Heat-bath dynamics of the paths of a 3-state Markov chain

A doubly infinite sequence of the letters a, b, c is a stationary Markov chain, whose transition matrix is [[3,2,1], [2,2,2], [1,4,1]]/6. At rate 1 each site is redrawn given all the others. Bound the generator's gap Δ in equilibrium.

All bounds are rounded outwards (lower ones down, upper ones up). The percentage width comes from the printed bounds, as does the percentage after “at least”, which is rounded down.

Minus the generator is H = Σhᵢ, with projectors hᵢ = 1 − (conditional average over site i). In each context, with a dot for that site, the odds of a:b:c are
9:4:1 in a·a
3:2:2 in a·b
3:4:1 in a·c
3:2:1 in b·a
1:1:2 in b·b
1:2:1 in b·c
3:8:1 in c·a
1:4:2 in c·b
1:8:1 in c·c

Path coupling gives Δ ≥ κ if a one-site difference between two copies always heals faster, by κ, than it spreads. The difference heals at rate 1, and spreads at the total variation by which it shifts a neighbour's law. When the site beyond is a, b, c, that is:
difference | left | right | worst total
a/b | 3/14, 1/3, 17/84 | 1/7, 3/14, 1/8 | 23/42
a/c | 15/56, 1/4, 3/20 | 11/28, 2/7, 3/10 | 37/56
b/c | 3/14, 1/4, 8/35 | 1/3, 9/28, 3/10 | 7/12
So κ = 1 − 37/56 = 19/56.

H² is H plus anticommutators, and only nearby ones can be negative. They obey {hᵢ,hⱼ} ≥ −c(hᵢ + hⱼ), with c the largest canonical correlation below 1 between the two sites, given the rest. The leading cases, one for each nonzero value:
context | joint weights | c²
a··a | [[27,12,3], [12,8,4], [3,8,1]] | 10976x² − 1127x + 18 = 0, x = 0.08290
a··b | [[9,6,6], [4,4,8], [1,4,2]] | (196x − 9)(49x − 3) = 0, x = 3/49
a··c | [[9,12,3], [4,8,4], [1,8,1]] | 15680x² − 1407x + 27 = 0, x = 0.06193
b··a | [[9,4,1], [6,4,2], [3,8,1]] | 1344x² − 188x + 3 = 0, x = 0.1215
b··b | [[3,2,2], [2,2,4], [1,4,2]] | 784x² − 105x + 3 = 0, x = (15 + √33)/224
b··c | [[3,4,1], [2,4,2], [1,8,1]] | (40x − 1)(32x − 3) = 0, x = 3/32
c··a | [[9,4,1], [24,16,8], [3,8,1]] | 3920x² − 335x + 4 = 0, x = 0.07111
c··c | [[3,4,1], [8,16,8], [1,8,1]] | 5600x² − 431x + 6 = 0, x = 0.05872
So c ≤ 0.349: H² ≥ (1 − 2c)H gives Δ ≥ 0.302.

The transfer matrix on a, b, c is [[3,2,1], [2,2,2], [1,4,1]]/6. From (x − 1)(18x² − 1) = 0 its top eigenvalue is 1, with left vector (6, 7, 4) and right (1, 1, 1). So P(aa) = 3/17, P(ab) = 2/17, P(ac) = 1/17, P(ba) = 7/51, P(bb) = 7/51, P(bc) = 7/51, P(ca) = 2/51, P(cb) = 8/51, P(cc) = 2/51.

Upper bounds. A test function Σₓe^(ikx)uₓ gives Δ ≤ f/S, its Dirichlet form over its variance, per site. Below, [w] is 1 where the string w occurs and 0 elsewhere. For u = [b] − [c] at k = π, f sums probability × rate × |change|² over one direction of each move that contributes: a(b→a)a 2/51 × 9/14 × 1; a(b→a)b 2/51 × 3/7 × 1; a(b→a)c 2/51 × 3/8 × 1; a(c→a)a 1/102 × 9/14 × 1; a(c→a)b 2/51 × 3/7 × 1; a(c→a)c 1/102 × 3/8 × 1; a(c→b)a 1/102 × 2/7 × 4; a(c→b)b 2/51 × 2/7 × 4; a(c→b)c 1/102 × 1/2 × 4; b(b→a)a 7/153 × 1/2 × 1; b(b→a)b 7/153 × 1/4 × 1; b(b→a)c 7/153 × 1/4 × 1; b(c→a)a 7/306 × 1/2 × 1; b(c→a)b 14/153 × 1/4 × 1; b(c→a)c 7/306 × 1/4 × 1; b(c→b)a 7/306 × 1/3 × 4; b(c→b)b 14/153 × 1/4 × 4; b(c→b)c 7/306 × 1/2 × 4; c(b→a)a 8/153 × 1/4 × 1; c(b→a)b 8/153 × 1/7 × 1; c(b→a)c 8/153 × 1/10 × 1; c(c→a)a 1/153 × 1/4 × 1; c(c→a)b 4/153 × 1/7 × 1; c(c→a)c 1/153 × 1/10 × 1; c(c→b)a 1/153 × 2/3 × 4; c(c→b)b 4/153 × 4/7 × 4; c(c→b)c 1/153 × 4/5 × 4. S is the Fourier sum of the covariances at all distances, and both come from unrounded values. The best few distinct bounds from each length of string, with k the best multiple of π/2 or π/3 for each u:
u | mean | covariance at distance 0, 1, … | k | S | f | Δ ≤
[a] | 6/17 | 66/289, 15/289, 11/867 | 0 | 1794/4913 | 0.201 | 0.551
[b] | 7/17 | 70/289, −28/867, 35/2601 | π | 98/289 | 1961/9180 | 0.630
[a] − [c] | 2/17 | 166/289, 30/289, 83/2601 | 0 | 4234/4913 | 3245/6426 | 0.586
[b] − [c] | 3/17 | 178/289, −43/289, 89/2601 | π | 290/289 | 0.5426 | 0.541
[aa] | 3/17 | 42/289, 33/578, 15/1156 | 0 | 1443/4913 | 1297/5712 | 0.774
[cb] | 8/51 | 344/2601, −64/2601, 80/7803 | π | 536/2601 | 0.1726 | 0.838
[aaa] | 3/34 | 93/1156, 21/578, 33/2312 | 0 | 1869/9826 | 0.1923 | 1.02
[bcb] | 14/153 | 0.0831, −196/23409, 280/23409 | π | 0.1286 | 16/135 | 0.922
Optimizing u on 2, 3, 4, 5 sites (6, 18, 54, 162 parameters, 0.1 s) gives Δ ≤ 0.5400, 0.5385, 0.5384, 0.5384 at k = 0.

Lower bounds. Let εₘ be the least nonzero level of m consecutive terms with the worst fixed boundary. Terms more than 1 apart commute, so their products are ≥ 0, and ‖h‖ ≤ 1. Squaring the block and adding its translates, as Knabe did, then gives Δ ≥ (mεₘ − 1)/(m − 1). Gosset and Mozgunov's weights j(m + 1 − j) on the terms give (35/32)(ε₅ − 1/7) at m = 5. A semidefinite program also finds a γ for which H² − γH splits into positive m-term pieces and positive distant products, so Δ ≥ γ.
m | largest matrix | εₘ ≥ | that boundary | Knabe | Gosset–Mozgunov | unknowns in the program | γ | seconds
2 | 9 | 0.6514 | b…a | 0.3028 | 0.3028 | 27 | 0.513 | 0.04
3 | 27 | 0.6218 | b…b | 0.4327 | 0.446 | 324 | 0.5359 | 0.1
4 | 81 | 0.5853 | b…a | 0.447 | 0.458 | – | not run | 0.03
5 | 243 | 0.5766 | b…b | 0.470 | 0.474 | – | not run | 0.2

So 0.5359 ≤ Δ ≤ 0.5384, a width of 0.46% of the upper bound. The level ε₅ exceeds Δ by at least 7.0%.